Charge transfer with three strictly correlated electrons on 8 sites of a simple cubic lattice

A finite lattice model has three electrons, at most two per site. The sites are A (2,0,0), B (2,1,0), C (2,0,1), D (1,1,1), E (0,2,1), F (1,2,1), G (2,2,1), H (2,3,1). The screened pair energy 200 exp(−r/5)/r is rounded to w = 164, 107, 82, 67, 57, 50, 40, 37, 34 at squared distances r² = 1, 2, 3, 4, 5, 6, 8, 9, 10. A pair on one site has w = 490. For 0 ≤ x ≤ 0.7 the mean occupations are ρ = A 0.3, B 0.4, C 0.3, D 0.7 − x, E 0.1 + x, F 0.5, G 0.7 − x, H x. A plan is a mixture of configurations (lists of occupied sites) with these means, and V(x) is the least mean repulsion of any plan.

The pair energies are
    A   B   C   D   E   F   G   H
A 490 164 164  82  37  50  57  34
B     490 107 107  50  82 107  57
C         490 107  40  57  67  37
D             490 107 164 107  57
E                 490 164  67  57
F                     490 164 107
G                         490 164
H                             490

Lower bounds. For a potential u on the sites, let c be the least of repulsion minus summed u over the 112 configurations. Averaging over a plan gives V(x) ≥ c + Σ u_i ρ_i(x), a line of slope u_E + u_H − u_D − u_G. Each u below is optimal at the stated x, and a configuration that attains c is in brackets.
1. At x = 0, u = (0, 75, 25, 132, 35, 149, 117, 17) has c = 246 − 249 = −3 (ADG) and Σuρ = 289.8 − 197x, so V ≥ 286.8 − 197x.
2. At x = 0.7, u = (5, 45, 15, 100, 60, 127, 37, 0) has c = 251 − 192 = 59 (AEF) and Σuρ = 189.4 − 77x, so V ≥ 248.4 − 77x.
3. Lines 1 and 2 cross at x = 0.32, where u = (0, 58, 13, 120, 56, 145, 75, 13) has c = 161 − 131 = 30 (AEG) and Σuρ = 241.7 − 126x, so V ≥ 271.7 − 126x.
4. Lines 1 and 3 cross at x ≈ 0.21, where u = (0, 58, 13, 120, 35, 145, 96, 13) has c = 246 − 216 = 30 (ADG) and Σuρ = 254.3 − 168x, so V ≥ 284.3 − 168x.
5. Lines 2 and 3 cross at x ≈ 0.48, where u = (0, 55, 10, 110, 60, 142, 62, 10) has c = 161 − 122 = 39 (AEG) and Σuρ = 222.4 − 102x, so V ≥ 261.4 − 102x.
6. Lines 1 and 4 cross at x ≈ 0.09, where u = (0, 67, 17, 124, 35, 149, 109, 17) has c = 246 − 233 = 13 (ADG) and Σuρ = 273 − 181x, so V ≥ 286 − 181x.
7. Lines 3 and 5 cross at x ≈ 0.43, where u = (0, 57, 12, 119, 62, 151, 73, 12) has c = 296 − 270 = 26 (ADF) and Σuρ = 242.5 − 118x, so V ≥ 268.5 − 118x.
8. Lines 2 and 5 cross at x = 0.52, where u = (0, 45, 10, 100, 60, 132, 42, 0) has c = 251 − 192 = 59 (AEF) and Σuρ = 192.4 − 82x, so V ≥ 251.4 − 82x.
9. Lines 4 and 6 cross at x ≈ 0.13, where u = (0, 62, 17, 124, 35, 149, 104, 17) has c = 246 − 228 = 18 (ADG) and Σuρ = 267.5 − 176x, so V ≥ 285.5 − 176x.
10. Lines 5 and 7 cross at x ≈ 0.44, where u = (0, 55, 10, 115, 60, 147, 67, 10) has c = 296 − 262 = 34 (ADF) and Σuρ = 231.9 − 112x, so V ≥ 265.9 − 112x.

Upper bounds. At both ends, and wherever the highest line changes, a plan attains it:
x = 0: 0.3 ADG + 0.2 BDF + 0.2 CFG + 0.1 BCF + 0.1 BDG + 0.1 DEG costs 0.3·246 + 0.2·353 + 0.2·288 + 0.1·246 + 0.1·321 + 0.1·281 = 286.8.
Lines 1 and 6, x = 0.8/16 = 0.05: 0.3 ADG + 0.2 BDF + 0.2 CFG + 0.1 BCF + 0.1 DEG + 0.05 BDH + 0.05 BEG costs 0.3·246 + 0.2·353 + 0.2·288 + 0.1·246 + 0.1·281 + 0.05·221 + 0.05·224 = 276.95.
Lines 6 and 9, x = 0.5/5 = 0.1: 0.3 ADG + 0.2 BCF + 0.2 DEG + 0.1 BDF + 0.1 BFH + 0.1 CFG costs 0.3·246 + 0.2·246 + 0.2·281 + 0.1·353 + 0.1·246 + 0.1·288 = 267.9.
Lines 9 and 4, x = 1.2/8 = 0.15: 0.25 ADG + 0.25 BCF + 0.25 DEG + 0.1 BFH + 0.05 AFG + 0.05 BDF + 0.05 CFH costs 0.25·246 + 0.25·246 + 0.25·281 + 0.1·246 + 0.05·271 + 0.05·353 + 0.05·201 = 259.1.
Lines 4 and 3, x = 12.6/42 = 0.3: 0.3 AEG + 0.2 BDF + 0.2 CFH + 0.1 BCF + 0.1 BDH + 0.1 DEG costs 0.3·161 + 0.2·353 + 0.2·201 + 0.1·246 + 0.1·221 + 0.1·281 = 233.9.
Lines 3 and 7, x = 3.2/8 = 0.4: 0.3 AEG + 0.3 CFH + 0.2 BDE + 0.1 BDF + 0.1 BFH costs 0.3·161 + 0.3·201 + 0.2·264 + 0.1·353 + 0.1·246 = 221.3.
Lines 7 and 10, x = 2.6/6 = 13/30: 0.3 CFH + 4/15 AEG + 7/30 BDE + 2/15 BFH + 1/30 ADF + 1/30 BEF costs 0.3·201 + (4/15)·161 + (7/30)·264 + (2/15)·246 + (1/30)·296 + (1/30)·296 = 6521/30.
Lines 10 and 5, x = 4.5/10 = 0.45: 0.3 CFH + 0.25 AEG + 0.25 BDE + 0.1 BFH + 0.05 AFH + 0.05 BEF costs 0.3·201 + 0.25·161 + 0.25·264 + 0.1·246 + 0.05·191 + 0.05·296 = 215.5.
Lines 5 and 8, x = 10/20 = 0.5: 0.3 CFH + 0.2 AEG + 0.2 BDE + 0.1 AFH + 0.1 BEF + 0.1 BEH costs 0.3·201 + 0.2·161 + 0.2·264 + 0.1·191 + 0.1·296 + 0.1·164 = 210.4.
Lines 8 and 2, x = 3/5 = 0.6: 0.3 BEH + 0.3 CFH + 0.2 AEF + 0.1 AEG + 0.1 BDE costs 0.3·164 + 0.3·201 + 0.2·251 + 0.1·161 + 0.1·264 = 202.2.
x = 0.7: 0.4 BEH + 0.3 AEF + 0.2 CFH + 0.1 CEH costs 0.4·164 + 0.3·251 + 0.2·201 + 0.1·134 = 194.5.
Mixing neighbouring plans attains it in between, so V is exact throughout. Its greatest sag below its end-to-end chord is 13.34, and relative to that the largest gap was 57% with 2 lines, 27% with 3, 8.3% with 4, 4.3% with 5, 3.0% with 6 or 7, 1.2% with 8 and 0.47% with 9.

At a kink two potentials are optimal, so their difference stops a combination of counts n from fluctuating:
x | slope | in every optimal plan
0.05 | −197 → −181 | n(AEFH) = 1
0.1 | −181 → −176 | n(BG) = 1
0.15 | −176 → −168 | n(AE) − n(G) = 0
0.3 | −168 → −126 | n(E) − n(G) = 0
0.4 | −126 → −118 | 7n(EF) + n(A) − n(G) = 7, and also n(EF) = 1
13/30 | −118 → −112 | n(A) − n(DF) − 2n(G) = −1
0.45 | −112 → −102 | n(DFG) = 1
0.5 | −102 → −82 | n(ACE) − n(G) = 1
0.6 | −82 → −77 | n(AC) − n(FG) = 0
For any bias b between −168 and −126, V(x) − bx is least at x = 0.3.